Masses 1, 4, 4 and 10 with charges 2, 1, 2 and 2 in a 3D trap, at coupling 0.2

In the 3D continuum (ħ = 1), with no exchange symmetry imposed,
H = p₁²/2 + p₂²/8 + p₃²/8 + p₄²/20 + r₁² + r₂²/2 + r₃² + r₄² + 0.4/r₁₂ + 0.8/r₁₃ + 0.8/r₁₄ + 0.4/r₂₃ + 0.4/r₂₄ + 0.8/r₃₄.
Bound the lowest energy E.

Final and intermediate bounds are rounded outwards (lower ones down, upper ones up), with their coefficients rounded in the safe direction. Gaps come from the printed bounds.

1. No repulsion. Dropping the positive repulsion leaves independent oscillators, so E ≥ (3/2)(√2 + 1/2 + √2/2 + √5/5) ≥ 4.602.

2. Tangents. By convexity in r², g/r ≥ 3g/(2d) − gr²/(2d³):
d = 1.6: 0.4/r₁₂ ≥ 0.375 − 0.098r₁₂²/2
d = 1.5: 0.8/r₁₃ ≥ 0.8 − 0.238r₁₃²/2
d = 1.4: 0.8/r₁₄ ≥ 0.8571 − 0.292r₁₄²/2
d = 1.4: 0.4/r₂₃ ≥ 0.4285 − 0.146r₂₃²/2
d = 1.3: 0.4/r₂₄ ≥ 0.4615 − 0.183r₂₄²/2
d = 1.2: 0.8/r₃₄ ≥ 1 − 0.463r₃₄²/2
The potential is then at least 3.9221 + Σ Kᵢⱼrᵢ·rⱼ/2, with K = [1.372, 0.098, 0.238, 0.292; 0.098, 0.573, 0.146, 0.183; 0.238, 0.146, 1.153, 0.463; 0.292, 0.183, 0.463, 1.062].

3. A sum of squares. For symmetric B and the mass matrix M, Σ ‖(∇ⱼ + (Br)ⱼ)ψ‖²/(2mⱼ) ≥ 0 says that the kinetic energy plus r·BM⁻¹Br/2 is at least (3/2)Σ Bᵢᵢ/mᵢ. B = [1.16, 0.06, 0.13, 0.19; 0.06, 1.47, 0.14, 0.23; 0.13, 0.14, 2.08, 0.52; 0.19, 0.23, 0.52, 3.05] leaves
K − BM⁻¹B = [0.017665, −0.00257, 0.00762, −0.0067; −0.00257, 0.018985, 0.00199, −0.001275; 0.00762, 0.00199, 0.02256, 0.00125; −0.0067, −0.001275, 0.00125, 0.014825],
which is diagonally dominant, hence nonnegative. Dropping it, E ≥ 3.9221 + (3/2)(1.16 + 1.47/4 + 2.08/4 + 3.05/10) ≥ 7.450.

4. A Gaussian trial state. In exp(−r·Cr/20), ⟨pᵢ²⟩ = 0.15Cᵢᵢ, and each Cartesian component has the covariance 5C⁻¹. A component of rᵢⱼ has the variance σ² = 5(C⁻¹ᵢᵢ + C⁻¹ⱼⱼ − 2C⁻¹ᵢⱼ), and ⟨1/rᵢⱼ⟩ = √(2/π)/σ. Take C = [11, 1, 2, 2; 1, 14, 2, 3; 2, 2, 20, 6; 2, 3, 6, 28], whose leading minors are 11, 153, 2968, 76084, with C⁻¹ = [7116, −352, −572, −348; −352, 5620, −378, −496; −572, −378, 4141, −806; −348, −496, −806, 2968]/76084.
Kinetic energy: 0.075(11 + 14/4 + 20/4 + 28/10) = 1.6725
Trap: (15/2)(2·7116 + 5620 + 2·4141 + 2·2968)/76084 ≤ 3.3585
Repulsion: √(30433.6/π)·(0.4/√13440 + 0.8/√12401 + 0.8/√10780 + 0.4/√10517 + 0.4/√9580 + 0.8/√8721) ≤ 3.4344
So E ≤ 1.6725 + 3.3585 + 3.4344 ≤ 8.466.

Result: 7.450 ≤ E ≤ 8.466. The gap is 26.3% of the trial energy's rise above step 1, 3.864.

Second case. With no exchange symmetry imposed,
H = p₁²/2 + p₂²/8 + p₃²/8 + p₄²/20 + r₁² + r₂²/2 + r₃² + r₄² + 1/r₁₂ + 2/r₁₃ + 2/r₁₄ + 1/r₂₃ + 1/r₂₄ + 2/r₃₄.

1. No repulsion. Dropping the positive repulsion leaves independent oscillators, so E ≥ (3/2)(√2 + 1/2 + √2/2 + √5/5) ≥ 4.60.

2. Tangents. By convexity in r², g/r ≥ 3g/(2d) − gr²/(2d³):
d = 1.8: 1/r₁₂ ≥ 0.833 − 0.172r₁₂²/2
d = 1.7: 2/r₁₃ ≥ 1.764 − 0.408r₁₃²/2
d = 1.7: 2/r₁₄ ≥ 1.764 − 0.408r₁₄²/2
d = 1.6: 1/r₂₃ ≥ 0.937 − 0.245r₂₃²/2
d = 1.6: 1/r₂₄ ≥ 0.937 − 0.245r₂₄²/2
d = 1.5: 2/r₃₄ ≥ 2 − 0.593r₃₄²/2
The potential is then at least 8.235 + Σ Kᵢⱼrᵢ·rⱼ/2, with K = [1.012, 0.172, 0.408, 0.408; 0.172, 0.338, 0.245, 0.245; 0.408, 0.245, 0.754, 0.593; 0.408, 0.245, 0.593, 0.754].

3. A sum of squares. B = [0.98, 0.11, 0.28, 0.28; 0.11, 1.06, 0.29, 0.32; 0.28, 0.29, 1.52, 0.83; 0.28, 0.32, 0.83, 2.16] leaves
K − BM⁻¹B = [0.021135, 0.00579, −0.004015, 0.00622; 0.00579, 0.013735, 0.00059, 0.000105; −0.004015, 0.00059, 0.008085, −0.00328; 0.00622, 0.000105, −0.00328, 0.011215],
which is diagonally dominant, hence nonnegative. Dropping it, E ≥ 8.235 + (3/2)(0.98 + 1.06/4 + 1.52/4 + 2.16/10) ≥ 10.99.

4. A Gaussian trial state. Take C = [9, 1, 3, 4; 1, 10, 3, 4; 3, 3, 16, 7; 4, 4, 7, 20], whose leading minors are 9, 89, 1271, 19563, with C⁻¹ = [2442, −3, −288, −387; −3, 2171, −256, −344; −288, −256, 1508, −419; −387, −344, −419, 1271]/19563.
Kinetic energy: 0.075(9 + 10/4 + 16/4 + 20/10) ≤ 1.313
Trap: (15/2)(2·2442 + 2171 + 2·1508 + 2·1271)/19563 ≤ 4.836
Repulsion: √(7825.2/π)·(1/√4619 + 2/√4526 + 2/√4487 + 1/√4191 + 1/√4130 + 2/√3617) ≤ 6.916
So E ≤ 1.313 + 4.836 + 6.916 ≤ 13.07.

Result: 10.99 ≤ E ≤ 13.07. The gap is 24.6% of the trial energy's rise above step 1, 8.47.

Third case. With no exchange symmetry imposed,
H = p₁²/2 + p₂²/8 + p₃²/8 + p₄²/20 + r₁² + r₂²/2 + r₃² + r₄² + 2/r₁₂ + 4/r₁₃ + 4/r₁₄ + 2/r₂₃ + 2/r₂₄ + 4/r₃₄.

1. No repulsion. As in the last case.

2. Tangents. By convexity in r², g/r ≥ 3g/(2d) − gr²/(2d³):
d = 2: 2/r₁₂ ≥ 1.5 − 0.25r₁₂²/2
d = 2: 4/r₁₃ ≥ 3 − 0.5r₁₃²/2
d = 2: 4/r₁₄ ≥ 3 − 0.5r₁₄²/2
d = 2: 2/r₂₃ ≥ 1.5 − 0.25r₂₃²/2
d = 2: 2/r₂₄ ≥ 1.5 − 0.25r₂₄²/2
d = 2: 4/r₃₄ ≥ 3 − 0.5r₃₄²/2
The potential is then at least 13.5 + Σ Kᵢⱼrᵢ·rⱼ/2, with K = [0.75, 0.25, 0.5, 0.5; 0.25, 0.25, 0.25, 0.25; 0.5, 0.25, 0.75, 0.5; 0.5, 0.25, 0.5, 0.75].

3. A sum of squares. B = [0.82, 0.21, 0.39, 0.42; 0.21, 0.82, 0.27, 0.3; 0.39, 0.27, 1.47, 0.54; 0.42, 0.3, 0.54, 2.16] leaves
K − BM⁻¹B = [0.01091, −0.004175, 0.00002, −0.00352; −0.004175, 0.010575, −0.002675, −0.00095; 0.00002, −0.002675, 0.01029, 0.00086; −0.00352, −0.00095, 0.00086, 0.01164],
which is diagonally dominant, hence nonnegative. Dropping it, E ≥ 13.5 + (3/2)(0.82 + 0.82/4 + 1.47/4 + 2.16/10) ≥ 15.91.

4. A Gaussian trial state. Take C = [8, 2, 5, 4; 2, 8, 3, 4; 5, 3, 12, 7; 4, 4, 7, 17], whose leading minors are 8, 60, 508, 6144, with C⁻¹ = [1063, −87, −378, −74; −87, 903, −102, −150; −378, −102, 828, −228; −74, −150, −228, 508]/6144.
Kinetic energy: 0.075(8 + 8/4 + 12/4 + 17/10) ≤ 1.103
Trap: (15/2)(2·1063 + 903 + 2·828 + 2·508)/6144 ≤ 6.960
Repulsion: √(2457.6/π)·(2/√2140 + 4/√2647 + 4/√1719 + 2/√1935 + 2/√1711 + 4/√1792) ≤ 11.349
So E ≤ 1.103 + 6.960 + 11.349 ≤ 19.42.

Result: 15.91 ≤ E ≤ 19.42. The gap is 23.7% of the trial energy's rise above step 1, 14.82.